A particle in a polyiamond of 45 triangles

·· ·· ▲A ▼B ▲C ·· ▲D ▼E ▲F ·· ··
▼G ▲H ▼I ▲J ▼K ▲L ▼M ▲N ▼O ▲P ··
▲Q ▼R ▲S ▼T ▲U ▼V ▲W ▼X ▲Y ▼Z ▲a
▼b ▲c ▼d ▲e ▼f ▲g ▼h ▲i ▼j ▲k ··
·· ▼l ▲m ▼n ▲o ▼p ▲q ▼r ▲s ·· ··

These equilateral triangles of side 1 are joined along their common edges. Bound the lowest eigenvalue λ₁ of the continuum −∇² with hard walls. Is the uncorrected Crouzeix–Raviart level a lower bound?

Bounds are rounded outwards (lower ones down, upper ones up), and the tabulated levels μ are rounded down. Gaps and percentages come from the printed numbers.

The area is 45√3/4, so Faber–Krahn gives λ₁ ≥ 0.9324. Along the three lattice directions, chord lengths ℓ are at most (6, 5, 5) in U, V and W; (5, 5, 5) in L, f, g and h; (6, 5, 4) in T and X. Each chord costs at least π²/ℓ², |∇ψ|² is 2/3 of the three squared derivatives' sum, and no triangle, listed or not, has a smaller Σ1/ℓ² than the first, so λ₁ ≥ (2π²/3)(1/36 + 1/25 + 1/25) ≥ 0.7091.

Crouzeix–Raviart functions are linear on each triangle and match only at edge midpoints. Their lowest level μ obeys μu = 16u − 4s, where s sums u over the other edges of an edge's two triangles. By Collatz–Wielandt, the largest s/u for any positive u on the 57 inner edges bounds μ from below:

edge | u | s | s/u ≤
AB | 12 | 28 + 14 = 42 | 3.500
AI | 28 | 12 + 38 + 55 = 105 | 3.750
BC | 14 | 12 + 39 = 51 | 3.643
CK | 39 | 14 + 64 + 68 = 146 | 3.744
DE | 12 | 36 + 9 = 45 | 3.750
DM | 36 | 12 + 66 + 57 = 135 | 3.750
EF | 9 | 12 + 21 = 33 | 3.667
FO | 21 | 9 + 45 + 24 = 78 | 3.715
GH | 21 | 38 + 38 = 76 | 3.620
HI | 38 | 28 + 21 + 38 + 55 = 142 | 3.737
HR | 38 | 21 + 38 + 29 + 55 = 143 | 3.764
IJ | 55 | 28 + 38 + 64 + 76 = 206 | 3.746
JK | 64 | 39 + 55 + 76 + 68 = 238 | 3.719
JT | 76 | 55 + 64 + 76 + 91 = 286 | 3.764
KL | 68 | 39 + 64 + 66 + 87 = 256 | 3.765
LM | 66 | 36 + 68 + 87 + 57 = 248 | 3.758
LV | 87 | 68 + 66 + 97 + 94 = 325 | 3.736
MN | 57 | 36 + 66 + 45 + 67 = 214 | 3.755
NO | 45 | 21 + 57 + 67 + 24 = 169 | 3.756
NX | 67 | 57 + 45 + 83 + 64 = 249 | 3.717
OP | 24 | 21 + 45 + 22 = 88 | 3.667
PZ | 22 | 24 + 41 + 17 = 82 | 3.728
QR | 29 | 38 + 14 + 55 = 107 | 3.690
Qb | 14 | 29 + 22 = 51 | 3.643
RS | 55 | 38 + 29 + 76 + 64 = 207 | 3.764
ST | 76 | 76 + 55 + 64 + 91 = 286 | 3.764
Sd | 64 | 55 + 76 + 46 + 64 = 241 | 3.766
TU | 91 | 76 + 76 + 97 + 93 = 342 | 3.759
UV | 97 | 87 + 91 + 93 + 94 = 365 | 3.763
Uf | 93 | 91 + 97 + 78 + 83 = 349 | 3.753
VW | 94 | 87 + 97 + 83 + 87 = 354 | 3.766
WX | 83 | 67 + 94 + 87 + 64 = 312 | 3.760
Wh | 87 | 94 + 83 + 80 + 70 = 327 | 3.759
XY | 64 | 67 + 83 + 41 + 49 = 240 | 3.750
YZ | 41 | 22 + 64 + 49 + 17 = 152 | 3.708
Yj | 49 | 64 + 41 + 51 + 27 = 183 | 3.735
Za | 17 | 22 + 41 = 63 | 3.706
bc | 22 | 14 + 46 + 22 = 82 | 3.728
cd | 46 | 64 + 22 + 22 + 64 = 172 | 3.740
cl | 22 | 22 + 46 + 13 = 81 | 3.682
de | 64 | 64 + 46 + 78 + 53 = 241 | 3.766
ef | 78 | 93 + 64 + 53 + 83 = 293 | 3.757
en | 53 | 64 + 78 + 26 + 30 = 198 | 3.736
fg | 83 | 93 + 78 + 80 + 61 = 312 | 3.760
gh | 80 | 87 + 83 + 61 + 70 = 301 | 3.763
gp | 61 | 83 + 80 + 33 + 32 = 228 | 3.738
hi | 70 | 87 + 80 + 51 + 45 = 263 | 3.758
ij | 51 | 49 + 70 + 45 + 27 = 191 | 3.746
ir | 45 | 70 + 51 + 26 + 19 = 166 | 3.689
jk | 27 | 49 + 51 = 100 | 3.704
lm | 13 | 22 + 26 = 48 | 3.693
mn | 26 | 53 + 13 + 30 = 96 | 3.693
no | 30 | 53 + 26 + 33 = 112 | 3.734
op | 33 | 61 + 30 + 32 = 123 | 3.728
pq | 32 | 61 + 33 + 26 = 120 | 3.750
qr | 26 | 45 + 32 + 19 = 96 | 3.693
rs | 19 | 45 + 26 = 71 | 3.737

So μ ≥ 16 − 4×177/47 = 44/47, from VW. Liu's bound 1/λ₁ ≤ 1/μ + (0.1893h)² allows for what such functions miss on triangles of side h. With h = 1 it gives λ₁ ≥ 0.9057. From above, take a continuous piecewise linear ψ with these values on the lattice with h = 1/2, where dots lie on the wall:

             ·   ·   ·       ·   ·   ·
           ·   3   3   ·   ·   2   2   ·
 ·   ·   ·   5   7   6   ·   5   5   3   ·
   ·   2   6  10  12  11  10  10   7   4   ·
     ·   7  12  15  17  16  15  12   8   3   ·
   ·   5  11  16  19  20  18  15  11   5   2   ·
 ·   3   9  14  18  20  20  17  13   7   ·   ·   ·
   ·   5  10  14  17  18  16  13   7   3   ·
     ·   5   9  12  13  13  11   7   ·   ·   ·
       ·   4   6   7   7   6   5   2   ·
         ·   ·   ·   ·   ·   ·   ·   ·   ·

With Σψ² = 8439 and Σψψ′ = 23491 over neighbouring pairs, λ₁ ≤ 32(25317 − 23491)/(25317 + 23491) ≤ 1.198. On finer meshes, the same two methods give:

h | edges | μ | lower | upper | gap/upper | time
1/2 | 249 | 1.073 | 1.062 | 1.186 | 10% | 20 ms
1/4 | 1038 | 1.10215 | 1.0994 | 1.1455 | 4.0% | 30 ms
1/8 | 4236 | 1.1138 | 1.1131 | 1.1312 | 1.6% | 0.1 s
1/16 | 17112 | 1.11861 | 1.11843 | 1.12575 | 0.65% | 1.3 s (also bounding λ₂ to λ₅)

Given λ₂ ≥ 2.35 from the last mesh, Lehmann–Goerisch with 3085 quartic functions narrows this to 1.122059 ≤ λ₁ ≤ 1.122091.

At h = 1, μ ≈ 1.001. With λ₁ ≈ 1.12208, and from h = 1 to 1/16, μ/λ₁ − 1 is −11%, −4.4%, −1.8%, −0.74% and −0.31%. So μ isn't seen to exceed λ₁ on these meshes, though only Liu's term guarantees a bound. That term accounts for 18% of the slack at h = 1/2 and 4.9% at 1/16.